Order of two Bloch levels at X in a rectangular lattice with plane group pg

A particle in the infinite continuum has H = −∇² + V, with

V = −0.8 C₁ + C₂ + 0.5 C₃
C₁ = cos x
C₂ = sin x sin y
C₃ = sin 2y

The coordinates are the phases bᵢ·r of the cell's reciprocal basis, so ∇² = ∂x² + 0.75∂y², with energies in units of ħ²b₁²/2m. Reciprocal vectors G = (h, j) have integer entries, and |G|² = h² + 0.75j².

At Bloch vector k = (1/2, 0), sector A is odd under (x, y) → (−x, y + π). Sector B is even under (−x, y + π). Bound their lowest levels, E_A and E_B, and Δ = E_B − E_A.

Bounds are rounded outwards (lower ones down, upper ones up). Percentages and bounds on Δ come from the printed numbers.

Term by term V ≥ −(0.8×1 + 1×1 + 0.5×1) = −2.3, and subdividing the cell proves V ≥ v = −1.62.

Sector A has symmetrized waves of kinetic energy 0.25, 1, 1, …, of which nine are needed.

function | kinetic energy t | mean square
f₁ = sin(x/2) | 0.25 | 1/2
f₂ = cos(x/2) cos y | 1 | 1/4
f₃ = cos(x/2) sin y | 1 | 1/4
f₄ = sin(3x/2) | 2.25 | 1/2
f₅ = cos(3x/2) sin y | 3 | 1/4
f₆ = sin(x/2) sin 2y | 3.25 | 1/4
f₇ = sin(x/2) cos 2y | 3.25 | 1/4
f₈ = sin(3x/2) cos 2y | 5.25 | 1/4
f₉ = cos(x/2) cos 3y | 7 | 1/4

C₁f₁ = −(1/2) f₁ + (1/2) f₄
C₂f₁ = (1/2) f₃ − (1/2) f₅
C₃f₁ = f₆
Vf₁ = 0.4 f₁ + 0.5 f₃ − 0.4 f₄ − 0.5 f₅ + 0.5 f₆
C₁f₃ = (1/2) f₃ + (1/2) f₅
C₂f₃ = (1/4) f₁ + (1/4) f₄ − (1/4) f₇ − (1/4) f₈
C₃f₃ = (1/2) f₂ − (1/2) f₉
Vf₃ = 0.25 f₁ + 0.25 f₂ − 0.4 f₃ + 0.25 f₄ − 0.4 f₅ − 0.25 f₇ − 0.25 f₈ − 0.25 f₉

So f₁ has energy θ = 0.25 + 0.4 = 0.65, and squared couplings (after normalization) w₃ = 0.5²/2 = 0.125, w₄ = 0.4² = 0.16, w₅ = 0.5²/2 = 0.125 and w₆ = 0.5²/2 = 0.125. Orthogonal to f₁ and f₃, H ≥ t + v ≥ 1 − 1.62 = −0.62. So E = −0.69 is a lower bound if the Schur complement of H − E on f₁ and f₃ is nonnegative. Each other function lowers that by at most the product of its couplings over t + v − E, which leaves 1/2 × [[a, b], [b, c]], with
a = 1.34 − 0.16/1.32 − 0.125/2.07 − 0.125/2.32 ≥ 1.104
c = 0.645 − 0.03125/0.07 − 0.0625/1.32 − 0.08/2.07 − 0.03125/2.32 − 0.03125/4.32 − 0.03125/6.07 ≥ 0.086
|b| = |0.25 + 0.1/1.32 − 0.1/2.07| ≤ 0.278
As a > 0 and ac ≥ b², E_A ≥ −0.69. From above, f₁ + u f₃ has energy (0.65 + 0.5 u + 0.3 u²)/(1 + 0.5 u²), and u = −1.5 gives E_A ≤ 0.28.

Sector B starts at t = 0.25, 1, 1, …, of which nine are needed.

function | t | mean square
g₁ = cos(x/2) | 0.25 | 1/2
g₂ = sin(x/2) sin y | 1 | 1/4
g₃ = sin(x/2) cos y | 1 | 1/4
g₄ = cos(3x/2) | 2.25 | 1/2
g₅ = sin(3x/2) sin y | 3 | 1/4
g₆ = cos(x/2) cos 2y | 3.25 | 1/4
g₇ = cos(x/2) sin 2y | 3.25 | 1/4
g₈ = cos(3x/2) cos 2y | 5.25 | 1/4
g₉ = sin(x/2) cos 3y | 7 | 1/4

C₁g₁ = (1/2) g₁ + (1/2) g₄
C₂g₁ = (1/2) g₂ + (1/2) g₅
C₃g₁ = g₇
Vg₁ = −0.4 g₁ + 0.5 g₂ − 0.4 g₄ + 0.5 g₅ + 0.5 g₇
C₁g₂ = −(1/2) g₂ + (1/2) g₅
C₂g₂ = (1/4) g₁ − (1/4) g₄ − (1/4) g₆ + (1/4) g₈
C₃g₂ = (1/2) g₃ − (1/2) g₉
Vg₂ = 0.25 g₁ + 0.4 g₂ + 0.25 g₃ − 0.25 g₄ − 0.4 g₅ − 0.25 g₆ + 0.25 g₈ − 0.25 g₉

Here θ = 0.25 − 0.4 = −0.15, and w₂ = 0.5²/2 = 0.125, w₄ = 0.4² = 0.16, w₅ = 0.5²/2 = 0.125 and w₇ = 0.5²/2 = 0.125. Keeping g₁ and g₂, with E = −0.663 below 1 − 1.62:
a = 0.513 − 0.16/1.293 − 0.125/2.043 − 0.125/2.293 ≥ 0.2735
c = 1.0315 − 0.03125/0.043 − 0.0625/1.293 − 0.08/2.043 − 0.03125/2.293 − 0.03125/4.293 − 0.03125/6.043 ≥ 0.1911
|b| = |0.25 − 0.1/1.293 + 0.1/2.043| ≤ 0.2217
As a > 0 and ac ≥ b², E_B ≥ −0.663. From above, g₁ + u g₂ has energy (−0.15 + 0.5 u + 0.7 u²)/(1 + 0.5 u²), and u = −0.31 gives E_B ≤ −0.226.

So far −0.943 ≤ Δ ≤ 0.464, which leaves the order open. Now let P project on a sector's n functions of least kinetic energy, listed above or not. Ritz's upper bound ignores the rest. Schur's lower bound keeps the couplings to them, but lowers V to −1.62 among them. Aronszajn's lowers W = V + 1.62 ≥ 0 to WP(PWP)⁻¹PW, and also bounds the second level, which Temple's inequality needs.

sector | n | Ritz (upper) | Schur | Aronszajn | Temple | (upper − best lower)/splitting | time
A | 1 | 0.65 | −0.73 | −0.66 | no bound | 345% | 4 ms
A | 3 | 0.19 | −0.21 | −0.12 | −2.27 | 82% | 3 ms
A | 8 | 0.036 | 0.002 | 0.005 | −0.256 | 8.2% | 3 ms
A | 19 | 0.01061 | 0.01043 | 0.01044 | 0.00681 | 0.045% | 4 ms
A | 43 | 0.01045590 | 0.01045583 | 0.01045583 | 0.01045287 | 1.8×10⁻⁵% | 6 ms
B | 1 | −0.15 | −0.87 | −0.76 | no bound | 161% | 3 ms
B | 3 | −0.22 | −0.49 | −0.44 | −0.78 | 58% | 3 ms
B | 8 | −0.3649 | −0.3703 | −0.3698 | −0.3858 | 1.3% | 3 ms
B | 19 | −0.368822 | −0.368923 | −0.368920 | −0.369655 | 0.026% | 4 ms
B | 43 | −0.36891299 | −0.36891302 | −0.36891302 | −0.36891348 | 7.9×10⁻⁶% | 7 ms

Hence −0.37936892 ≤ Δ ≤ −0.37936882, and B is lower. Among all the levels at this k (uncertified), E_A is band 2 and E_B is band 1.

First-order perturbation theory gives Δ = −0.8. Second order gives 0.65 − 0.125/0.75 − 0.16/2 − 0.125/2.75 − 0.125/3 ≈ 0.316 for A, which is provably too high, by about 81% of |Δ|. For B it gives −0.15 − 0.125/0.75 − 0.16/2 − 0.125/2.75 − 0.125/3 ≈ −0.484, which is provably too low, by about 30% of |Δ|.

Against E_B ≈ −0.36891, at n = 8 the Ritz value, −0.36499, is 0.00392 too high and the Schur bound, −0.37023, is 0.00132 too low. The omitted part of the state has mean kinetic energy 6.6 and mean potential 0.02 (uncertified), where the bound assumes −1.62. Giving every omitted function the least of their kinetic energies, 5.25, makes the Schur bound −0.37218, which multiplies its error by 2.5. Using the floor −2.3 instead makes the Schur bound −0.37106, which multiplies its error by 1.6.